The best order of 5 unequal parallel dipoles on a ring

5 classical particles move on a circle of radius 1: 1 of kind A (moment q = 1), 2 of kind B (moment q = 3), 1 of kind C (moment q = 4) and 1 of kind D (moment q = 9). A pair at chord distance r adds qq′/r³. Find the order in the ground state, and enclose its energy E₀.

Bounds, including the cost of other orders, are rounded outwards (lower ones down, upper ones up), and the closest rival's energy down and its slack up. Percentages come from the printed bounds.

Clusters first. Each pair is best off diametrically opposite, which gives AB 2 × 0.375, AC 1 × 0.5, AD 1 × 1.125, BB 1 × 1.125, BC 2 × 1.5, BD 2 × 3.375, CD 1 × 4.5. So E₀ ≥ 17.75. The sum of a triple's three such pair energies has the minimum (certified as below) ABB 2.720 (×1), ABC 3.387 (×2), ABD 6.537 (×2), ACD 8.111 (×1), BBC 6.327 (×1), BBD 11.570 (×1), BCD 13.866 (×2). Each pair lies in 3 triples, and dividing the total by 3 gives E₀ ≥ 25.43. The 5 clusters of 4, divided by 3, give 34.65.

In a fixed cyclic order a pair's angle θ stays between 0 and 2π, and with r = 2 sin(θ/2) its energy has a second derivative of at least (3/32)qq′. Under shifts δ with Σqδ = 0, the pairs' Taylor terms ½ × (3/32)qq′(δ − δ′)² add up to (15/16)Σqδ², as Σq = 20. So trial angles with net torques G (per radian) bound their whole order by E ≥ E_trial − Σ (4/15)G²/q. Take ACBBD at 0, 58.5, 131.1, 199.4, 288.5 degrees. For each later particle, a row gives the distance, the pair energy and the torque on that particle, each calculated from the angles.
A₁ | 0.977, 4.286008, 11.48 | 1.821, 0.497101, 0.339 | 1.971, 0.391555, −0.1 | 1.168, 5.641013, −11.754
C₂ | 1.184, 7.229315, 14.762 | 1.885, 1.792482, 0.955 | 1.813, 6.044848, −4.228
B₃ | 1.123, 6.359528, 14.063 | 1.961, 3.57914, 1.073
B₄ | 1.403, 9.775352, 14.895
particle | G | slack
A₁ | 0.035 | 0.00033
C₂ | −0.009 | 5.4×10⁻⁶
B₃ | −0.035 | 0.00011
B₄ | 0.023 | 4.7×10⁻⁵
D₅ | −0.014 | 5.8×10⁻⁶
The rows' pair energies sum to 10.815677 + 15.066645 + 9.938668 + 9.775352. The minimum for ACBBD is therefore in [45.59584, 45.59635].

trial for ACBBD | lower | upper | gap/E₀
equal spacing | −26 | 50 | 167%
equilibrium rounded to 5° | 42.3 | 45.8 | 7.7%
equilibrium rounded to 1° | 45.40 | 45.61 | 0.46%
equilibrium rounded to 0.1° | 45.59584 | 45.59635 | 0.0011%
Measured from the final upper bound, the cluster bounds leave 61%, 44% and 24%.

The closest rival, ABCBD, taken at 0, 54.1, 126.6, 199.8, 289, has the torques −0.0576, 0.0365, −0.0057, −0.0414, 0.0682, so it can't go below its energy less its slack, 45.6890 − 0.0013 = 45.6877. Certifying all 6 orders (up to rotation and reflection) at their equilibria, in interval arithmetic, took under 0.01 s.
rank | order | spacings, each to the nearest degree | E, at least
1 | ACBBD | 58, 73, 68, 89, 72 | 45.59632
2 | ABCBD | 54, 72, 73, 89, 71 | 45.6890
3 | ABBCD | 54, 68, 73, 95, 71 | 45.951
4 | ABDBC | 53, 88, 89, 73, 57 | 46.191
5 | ABBDC | 53, 68, 89, 94, 57 | 46.468
6 | ABCDB | 53, 72, 95, 88, 53 | 46.61
The first equilibrium's energy is at most 45.59633. So 45.59632 ≤ E₀ ≤ 45.59633, and the ground state is ACBBD. Any inequivalent order costs at least 0.092 more, about 0.20% of E₀.